Gap between bands 1 and 2 in the continuum model of graphene twisted by 1.5°, with a sublattice mass

Write wave vectors in the basis of two unit moiré reciprocal vectors, the second 60° anticlockwise of the first, so that G has integer entries and K = (1/3, 1/3). In one valley and in meV, layer 1 has 450 σ·p + 30 σz with p = k + G + K, and layer 2 has 450 σ·p with p = k + G − K. Tunnelling from 2 to 1 is T = Σ (70 + 110 σ·n) exp(iq·r), over q = (−1/3, −1/3), (2/3, −1/3), (−1/3, 2/3), where n is q's direction turned anticlockwise by 90°. Number the bands in order as …, −1, 1, …, continuing from the bare cones. Bound Δ = min E₂(k) − max E₁(k).

Bounds, including those on ‖W‖ and |k| below, are rounded outwards (lower ones down, upper ones up). Percentages and bounds on Δ come from the printed numbers.

T is 70 times one sum of three phases on its diagonal, and 110 times two others off it, and the three sums' squared sizes add up to 9. So W, which is all of H but the kinetic term, has ‖W‖ ≤ 3√(70² + 110²) + 30 ≤ 422.

H has no lowest level, so a truncated matrix A gives no bound by itself. In the window |E| < 230, and for |k| ≤ 0.578, an omitted wave keeps a margin d = 450(|G ± K| − 0.578) − 422 − 230. If every d is positive, the omitted block of H − E has an inverse between ±1/d, even while W is being switched on. So by the Schur complement, with N states kept, bands 1 and 2 lie between levels N/2 + 1 and N/2 + 2 of A − R and the same levels of A + R, where R = Σ W|p⟩⟨p|W/d over the omitted states. A bound counts only if it falls inside the window. Where a coarse search puts the edges:

states | least d | E₁ at Γ, in A | certified | E₂ at (1/12, −1/12), in A | certified
24 | 450(√(7/3) − 0.578) − 652 ≈ −225 | 60.05 | no bound | 109.90 | no bound
48 | 450(√(13/3) − 0.578) − 652 ≈ 25 | 59.38 | [−53, 70] | 108.94 | [−42, 117]
108 | 450(√(25/3) − 0.578) − 652 ≈ 387 | 59.377 | [59.376, 59.379] | 108.906 | [108.904, 108.907]

In A, E₁ is too high with 24 states, and E₂ is too high with 24 or 48 states. Threefold rotations leave 1/3 of the zone, a polygon with corners Γ = (0, 0), M′ = (1/2, −1/2), M = (0, 1/2), K′ = (2/3, −1/3) and K = (1/3, 1/3).

k | bare cones | E₁ | E₂
Γ | 260, 260 | [59.3, 59.4] | [115.0, 115.1]
M′ | 130, 130 | [24.1, 24.2] | [174.8, 174.9]
K | 0, 260 | [5.2, 5.4] | [192.4, 192.5]
K′ | 0, 260 | [14.5, 14.6] | [191.3, 191.5]

A is affine in k. On a triangle, the top Ritz value of A + R in the centre's states up to band 1 is convex, and so greatest at a corner. Six triangles give E₁ ≤ 88.2:

corners | top Ritz value there
Γ, M, (1/6, 1/6) | 82.9, 46.2, 35.4
Γ, (1/3, −1/6), K | 88.2, 43.8, 44.8
Γ, M′, (1/3, −1/6) | 82.6, 45.9, 37.5
(1/6, 1/6), M, K | 36.3, 39.6, 12.8
(1/3, −1/6), M′, K′ | 38.3, 39.9, 22.5
(1/3, −1/6), K′, K | 38.3, 39.6, 55.5

For E₂, add to A − R a large multiple of the projector on the centre's states up to band 1. By its rank, the least eigenvalue is still at most the level that bounds E₂. That is concave, and so least at a corner. Six triangles give E₂ ≥ 73.2:

corners | least eigenvalue there
Γ, M, (1/6, 1/6) | 73.2, 140.5, 132.3
Γ, (1/3, −1/6), K | 75.0, 122.6, 153.9
Γ, M′, (1/3, −1/6) | 73.2, 140.5, 131.3
(1/6, 1/6), M, K | 129.0, 156.5, 186.7
(1/3, −1/6), M′, K′ | 128.2, 156.2, 185.6
(1/3, −1/6), K′, K | 132.9, 165.0, 141.4

Conversely, E₁ ≥ 59.376 at Γ and E₂ ≤ 107.984 at (1/8, −1/8), found by the bisection below, so Δ ≤ 48.608. The slack is the distance to that, as a share of its size. Now bisect the worst cell repeatedly, each half keeping its parent's bound if that is better.

triangles | max E₁ ≤ | min E₂ ≥ | Δ ≥ | slack | time
6 + 6 | 88.2 | 73.2 | −15.0 | 131% | 0.2 s
24 + 24 | 60.9 | 105.8 | 44.9 | 7.6% | 1.0 s
100 + 100 | 59.379 | 107.968 | 48.589 | 0.039% | 4.6 s

So 48.589 ≤ Δ ≤ 48.608 meV. Discarding the cells whose bounds rule them out puts the maximum within 0.0046 of Γ and the minimum within 0.037 of (1/8, −1/8), up to symmetry, so the gap is indirect.